One proton and four neutrons in the 0f7/2 shell with a Gaussian force: bounds on the lowest I = 1/2, T = 3/2 level

One proton and four neutrons occupy one j = 7/2 orbit, a finite basis of 16 states, as in the simplest model of ⁴⁵Sc on a ⁴⁰Ca core. In MeV,
H = −2 n₀ − 1.83 n₁ − 1.58 n₂ − 1.34 n₃ − 1.17 n₄ − 1.09 n₅ − 1.13 n₆ − 1.62 n₇,
where n_J counts the pairs of angular momentum J = 0, …, 7 (isospin 1 for even J, 0 for odd). The pair energies come, scaled and rounded, from an attraction ∝ exp(−r²/μ²) that is the same in all partial waves, with μ = 1.5 in units of the oscillator length. Bound E, the lowest of the two levels with total spin I = 1/2 and isospin T = 3/2.

Bounds are rounded outwards (lower ones down, upper ones up), and the certificate's collected terms down. Gaps and percentages come from the printed numbers.

⟨H⟩ depends only on the mean n_J ≥ 0, so minimizing it under any conditions that every state obeys bounds E from below. There are 5·4/2 = 10 pairs, so E ≥ 10·(−2) = −20. Written as a sum over pairs, T² fixes Y = n₀ + n₂ + n₄ + n₆ at T(T + 1)/2 + 3·5·3/8 = 15/2. Likewise I² fixes X = 2 n₁ + 6 n₂ + 12 n₃ + 20 n₄ + 30 n₅ + 42 n₆ + 56 n₇ at I(I + 1) + 5·3·j(j + 1) = 3/4 + 945/4 = 237. These sum rules give −17.05, at n₀ = 109/21, n₆ = 97/42 and n₇ = 5/2.

The square of the rank-k multipole operator (k = 2, …, 7) can't be negative. Recoupled into pairs, it is G_k = 5 + 2 Σ R_k(J) n_J ≥ 0, with R_k(J) = −8(−1)^J{7/2 7/2 J; 7/2 7/2 k} (a 6j symbol). The isovector one (k ≥ 1) is G′_k = 15 + 2 (Σ_(J even) − 3 Σ_(J odd)) R_k(J) n_J ≥ 0. The SO(5) quasi-spin Casimir gives n₀ = [(5 − v)(17 − v)/4 + t(t + 1) − 15/4]/8 at seniority v and reduced isospin t. State counting allows (v, t) = (3, 1/2) and (5, 3/2), with n₀ = 1/2 and 0, so n₀ ≤ 1/2.

Of these 14 inequalities the minimum violates six. Each step imposes the violated one that raises the bound most. Only the closest runners-up are named, and bounds come from the unrounded minima.
1. Imposing n₀ ≤ 1/2 gives E ≥ −15.43, at n₀ = 1/2, n₂ = 197/36, n₆ = 55/36 and n₇ = 5/2. In its place, G₇ (which was −5.4) would give −15.86, G₃ (which was −6.7) would give −15.92 and G₅ (which was −5.9) would give −16.43.
2. G′₁ = 15 − (126 n₀ − 354 n₁ + 102 n₂ − 234 n₃ + 46 n₄ − 18 n₅ − 42 n₆ + 294 n₇)/63 is −5.51 there. Imposing G′₁ ≥ 0 gives E ≥ −15.24, at n₀ = 1/2, n₁ ≈ 0.402, n₂ ≈ 4.87, n₆ ≈ 2.13 and n₇ ≈ 2.10. In its place, G₇ (which was −1.1) would give −15.25.
Now all 14 hold. For a certificate, subtract the conditions with rounded multipliers, collect terms, and give all 10 pairs the lowest coefficient:
H ≥ H − 0.345 (1/2 − n₀) − 0.03391 G′₁ − 0.454 (Y − 15/2) − 0.01035 (X − 237)
≥ 5.1768 − 2.0412 n₀ − 2.0413 n₁ − 2.0412 n₂ − 1.5902 n₃ − 1.8063 n₄ − 1.4102 n₅ − 2.0414 n₆ − 2.0414 n₇
≥ 5.1768 − 10·2.0414 ≥ −15.24.
Leaving out one group at a time, the linear program falls to −15.37 without seniority and to −15.25 without the G′_k, and can spare the even-rank G_k or the odd-rank G_k.

Trial states in this sector bound E from above. One of greatest G₂, with n_J ≈ 0.19, 0.32, 2.95, 0.82, 1.84, 0.39, 2.53, 0.97, gives E ≤ −13.71. The best I = 1/2, T = 3/2 vector in 51 determinants (20 ms), with n_J ≈ 0.21, 0.34, 2.84, 0.84, 1.96, 0.33, 2.50, 0.98, gives E ≤ −13.72. The best vector's excess of 1.52 MeV over −15.24 comes from the certificate's terms (multiplier times value in the unrounded state), led by 0.2351·1.96 for n₄ (30%), 0.4512·0.842 for n₃ (25%), 0.03391·10.8 for G′₁ (24%), 0.6312·0.334 for n₅ (14%) and 0.345·0.290 for (1/2 − n₀) (7%).

For O of the form a†a†a† (T1) or a†a†a (T2), the three-body terms of O†O + OO† ≥ 0 cancel, which leaves 37 matrix conditions on the n_J, of size ≤ 8. Step 2 violates nine, above all T2 at rank 7/2 and isospin 1/2. That one implies −56 n₀ + 219 n₁ − 39 n₂ + 157 n₃ + 13 n₄ + 38 n₅ + 41 n₆ − 37 n₇ ≥ 0, where step 2 has −120, and this cut alone gives −15.09. With all 37, a minimum (uncertified) has n_J ≈ 0.50, 0.75, 3.75, 0.07, 0.83, 0.00, 2.42, 1.68.
conditions | E ≥ | gap | time
sum rules | −17.05 | 438% | <1 ms
linear program | −15.24 | 200% | <1 ms
+ T1 | −15.24 | 200% | 10 ms
+ T2 | −14.82 | 145% | 40 ms
Gaps to the upper bound are shares of the 0.76 MeV of binding below −12.96, the mean energy of all T = 3/2 states. So −14.82 ≤ E ≤ −13.72 MeV, with the lower bound from the T2 row, whose own certificate isn't printed.

Nearby spins have these numbers of levels, two lower bounds and upper bound.
I | levels | linear program | + T1, T2 | E ≤
1/2 | 2 | −15.24 | −14.82 | −13.72
3/2 | 4 | −15.30 | −14.91 | −13.79
5/2 | 5 | −15.26 | −14.85 | −13.72
7/2 | 6 | −15.25 | −14.90 | −14.37
9/2 | 6 | −15.12 | −14.69 | −13.93
11/2 | 6 | −15.01 | −14.57 | −13.95
13/2 | 5 | −14.74 | −14.36 | −13.60
15/2 | 4 | −14.72 | −14.28 | −13.72
The lowest T = 3/2 level lies at or below −14.37. Run on all 12 possible spins, listed or not, the linear program leaves I ≤ 17/2 for it, the least bound among the rest being −14.19 at I = 19/2. Adding T1 and T2 leaves I ≤ 11/2, the least bound among the rest being −14.36 at I = 13/2.